Choosing moments to bound the energy of a seven-site cluster with 13 bonds in the Hubbard model

The seven sites have one orbital each, and the 13 bonds are 1–2–3–4–5–6, 1–6, 1–7, 2–6, 2–7, 3–5, 3–6, 4–7 and 5–7. The Hamiltonian is H = −t Σ hᵢⱼ + U Σ nᵢ↑nᵢ↓, where hᵢⱼ = Σσ (c†ᵢσ cⱼσ + h.c.) hops along a bond. Here t = 1 and U = 12, so energies are in units of t.

E₀ is the lowest energy of this finite lattice model with five electrons. Which of 12 families of constraints raise a lower bound on it most cheaply?

Bounds are rounded outwards (lower ones down, upper ones up). Unless stated otherwise, gaps and percentages come from the printed numbers.

The one-electron levels are −3.759, −1.247, −0.633, 0.445, 1.100, 1.802 and 2.293, so five free electrons leave an open shell, with one in the orbital at −0.633, at a total of −10.65. With the interaction, the best determinant found gives E₀ ≤ −5.0258, and a Lanczos vector of spin 1/2 over 735 determinants gives E₀ ≤ −6.7509. Their difference, 1.7251, serves as the correlation energy.

A ground state chosen with total Sᶻ = ½ makes the matrix ⟨A†B⟩ positive semidefinite for A, B in any list of operators, and has ⟨A†(Σnᵢ − 5)⟩ = ⟨A†(Sᶻ − ½)⟩ = 0, so the least ⟨H⟩ under these conditions is a lower bound. The first list has 1, cᵢσ, nᵢ, nᵢ↑nᵢ↓, cᵢ↑cᵢ↓, the spins Sᵢ and their adjoints. Operators that lead to an impossible sector are set to annihilate the state. Averaging over the symmetry (1↔4, 2↔5, 3↔6) leaves 159 unknown moments, and the bound is −10.6458, which up to rounding is no better than dropping the interaction. No state has the optimal moments found. They make site 1 empty, single and double with probabilities p₀ = 0.195, p₁ = 0.805 and p₂ = 0.000, for which Cauchy–Schwarz limits √(⟨h₁₂⟩² + ⟨h₁₆⟩² + ⟨h₁₇⟩²) to √(8p₁)(√p₀ + √p₂) = 1.12, yet they have √(1.361² + 0.767² + 0.812²) = 1.76.

At site 1 the equations of motion are
  [c₁↑, H] = −c₂↑ − c₆↑ − c₇↑ + 12n₁↓c₁↑,
  [n₁↓c₁↑, H] = 12n₁↓c₁↑ − (n₁↓c₂↑ − S⁻₁c₂↓ + c†₂↓c₁↑c₁↓) − (n₁↓c₆↑ − S⁻₁c₆↓ + c†₆↓c₁↑c₁↓) − (n₁↓c₇↑ − S⁻₁c₇↓ + c†₇↓c₁↑c₁↓).
They suggest some of these 12 candidates, each taken together with adjoints, spin-rotated images and i ↔ j:
- Hubbard operators: nᵢ↓cᵢ↑ on the 7 sites
- bond hops: c†ᵢσ cⱼσ′ on the 13 bonds
- bond pairs: cᵢσ cⱼσ′ on the 13 bonds
- spin-dressed electrons: Sᶻᵢcⱼ↑ + S⁻ᵢcⱼ↓ on the 13 bonds
- charge-dressed electrons: nᵢcⱼ↑ on the 13 bonds
- pair-dressed holes: c†ⱼ↓cᵢ↑cᵢ↓ on the 13 bonds
- spin-dressed Hubbard operators: Sᶻᵢ(nⱼ↓ − ½)cⱼ↑ + S⁻ᵢ(nⱼ↑ − ½)cⱼ↓ on the 13 bonds
- distant spin dressings: Sᶻᵢcₖ↑ + S⁻ᵢcₖ↓ on the 8 pairs i, k two bonds apart
- distant charge dressings: nᵢcₖ↑ on the 8 pairs i, k two bonds apart
- two-site density matrices: ρ ⪰ 0 on the 13 bonds
- three-site density matrices: ρ ⪰ 0 on the 24 connected triples
- stationarity conditions: ⟨[H, A†B]⟩ = 0, true of any eigenstate, for A and B of the form cᵢ↑ or nᵢ↓cᵢ↑

Each round tries every candidate left. The table gives the share of the remaining gap that it closes, and in brackets the moments that it adds. Of those that close at least 2% and a third of the round's largest share, the best per added moment is kept. A row ends when its family is kept, and too large means over 3500 moments. We stop after six rounds. Figures for sets whose bounds aren't printed use unrounded values.

candidate | round 1 | round 2 | round 3 | round 4 | round 5 | round 6
Hubbard operators | 70% (66)
bond hops | 48% (619) | 7% (593) | 8% (528) | 6% (401) | 13% (401)
bond pairs | 30% (337) | <0.1% (311) | 3% (311) | 0% (256) | 0.1% (256) | 2% (123)
spin-dressed electrons | 0% (495) | 67% (567) | 53% (838)
charge-dressed electrons | 11% (434) | 25% (488) | 18% (777) | 39% (944) | too large | too large
pair-dressed holes | 42% (410) | 11% (514) | 11% (782) | 19% (1006) | too large | too large
spin-dressed Hubbard operators | 0% (559) | 28% (567) | 28% (941) | 49% (1060)
distant spin dressings | 0% (230) | 57% (284)
distant charge dressings | 0% (212) | 16% (266) | 8% (421) | 9% (609) | 24% (870) | too large
two-site density matrices | 34% (40) | 14% (0) | 6% (0) | 5% (0) | 4% (0) | 0.5% (0)
three-site density matrices | 59% (2073) | 51% (2007) | 28% (1935) | 30% (1534) | too large | too large
stationarity conditions | 0% (78) | 1% (60) | 4% (60) | 1% (60) | 1% (60) | 1% (34)

round | added | moments | largest block | seconds for the kept set | E₀ ≥ | gap/correlation energy
1 | Hubbard operators | 225 | 11 | 0.08 | −7.9319 | 68%
2 | distant spin dressings | 509 | 16 | 0.4 | −7.2644 | 30%
3 | spin-dressed electrons | 1347 | 29 | 2.4 | −6.9899 | 14%
4 | spin-dressed Hubbard operators | 2407 | 42 | 11 | −6.8739 | 7.1%
5 | bond hops | 2808 | 42 | 13 | −6.8577 | 6.2%
6 | bond pairs | 2931 | 42 | 16 | −6.8555 | 6.1%

The spin-dressed electrons work together with the Hubbard operators: they raise the bound by under 0.001 in round 1, but by 0.791 in round 2. Once the distant spin dressings are in, the gain from three-site density matrices falls from 0.605 to 0.141. Leaving one family out of the final set multiplies its gap by 7.2 (Hubbard operators), 1.54 (distant spin dressings), 3.4 (spin-dressed electrons), 2.0 (spin-dressed Hubbard operators), 1.17 (bond hops) and 1.02 (bond pairs).

Here are some uncertified moments of the optima found, beside the symmetry-averaged trial state's. Spin correlations are left out where the energy needn't fix them yet.

moment | round 1 | round 2 | round 6 | trial state
⟨n₁⟩ | 0.697 | 0.705 | 0.724 | 0.723
⟨n₂⟩ | 0.714 | 0.706 | 0.721 | 0.729
⟨n₃⟩ | 0.717 | 0.718 | 0.679 | 0.670
⟨n₇⟩ | 0.744 | 0.741 | 0.751 | 0.757
⟨n₁↑n₁↓⟩ | 0.008 | 0.009 | 0.014 | 0.014
⟨n₂↑n₂↓⟩ | 0.012 | 0.013 | 0.016 | 0.017
⟨n₃↑n₃↓⟩ | 0.011 | 0.013 | 0.014 | 0.015
⟨n₇↑n₇↓⟩ | 0.009 | 0.007 | 0.012 | 0.012
⟨h₁₂⟩ | 0.851 | 0.871 | 0.868 | 0.887
⟨h₁₆⟩ | 0.632 | 0.553 | 0.637 | 0.664
⟨h₁₇⟩ | 0.762 | 0.721 | 0.597 | 0.552
⟨h₂₃⟩ | 0.637 | 0.519 | 0.362 | 0.316
⟨h₂₆⟩ | 0.625 | 0.670 | 0.769 | 0.785
⟨S₁·S₂⟩ | – | – | −0.286 | −0.308
⟨S₁·S₆⟩ | – | – | −0.066 | −0.062
⟨S₁·S₇⟩ | – | – | −0.067 | −0.040
⟨S₂·S₃⟩ | – | – | −0.041 | −0.033

The mean occupations per one-electron orbital, each rounded on its own, are:

level | round 1 | round 2 | round 6 | trial state
−3.759 | 1.801 | 1.622 | 1.696 | 1.690
−1.247 | 1.359 | 1.494 | 1.515 | 1.548
−0.633 | 1.121 | 1.184 | 1.007 | 0.973
0.445 | 0.603 | 0.467 | 0.337 | 0.292
1.100 | 0.113 | 0.155 | 0.233 | 0.252
1.802 | 0.001 | 0.047 | 0.115 | 0.132
2.293 | 0.002 | 0.031 | 0.097 | 0.113

With the multipliers checked in interval arithmetic, the families kept give −6.8555 ≤ E₀ ≤ −6.7509. For other values of U, here is the bracket with the first list and Hubbard operators, and the share of it that one more family closes. Families that would need 1800 moments or more in the original model are left out.

U | −8 | −2 | 1 | 2 | 4 | 8 | 16
E₀ ≤ | −21.444 | −12.601 | −9.892 | −9.273 | −8.356 | −7.303 | −6.419
E₀ ≥ | −23.073 | −12.994 | −9.972 | −9.522 | −8.938 | −8.293 | −7.701
bond hops | 1% | 18% | 28% | 25% | 16% | 10% | 5%
bond pairs | 0% | 0% | 0% | 0% | 0% | 0% | <0.1%
spin-dressed electrons | 12% | 23% | 66% | 69% | 70% | 68% | 66%
charge-dressed electrons | 30% | 42% | 46% | 40% | 31% | 25% | 25%
pair-dressed holes | 22% | 39% | 42% | 34% | 22% | 14% | 9%
spin-dressed Hubbard operators | 6% | 11% | 25% | 24% | 20% | 23% | 33%
distant spin dressings | 16% | 37% | 65% | 66% | 64% | 61% | 52%
distant charge dressings | 23% | 34% | 33% | 29% | 24% | 18% | 14%
two-site density matrices | 10% | 15% | 18% | 21% | 19% | 15% | 13%
stationarity conditions | 1% | 1% | 4% | 3% | 2% | 2% | 1%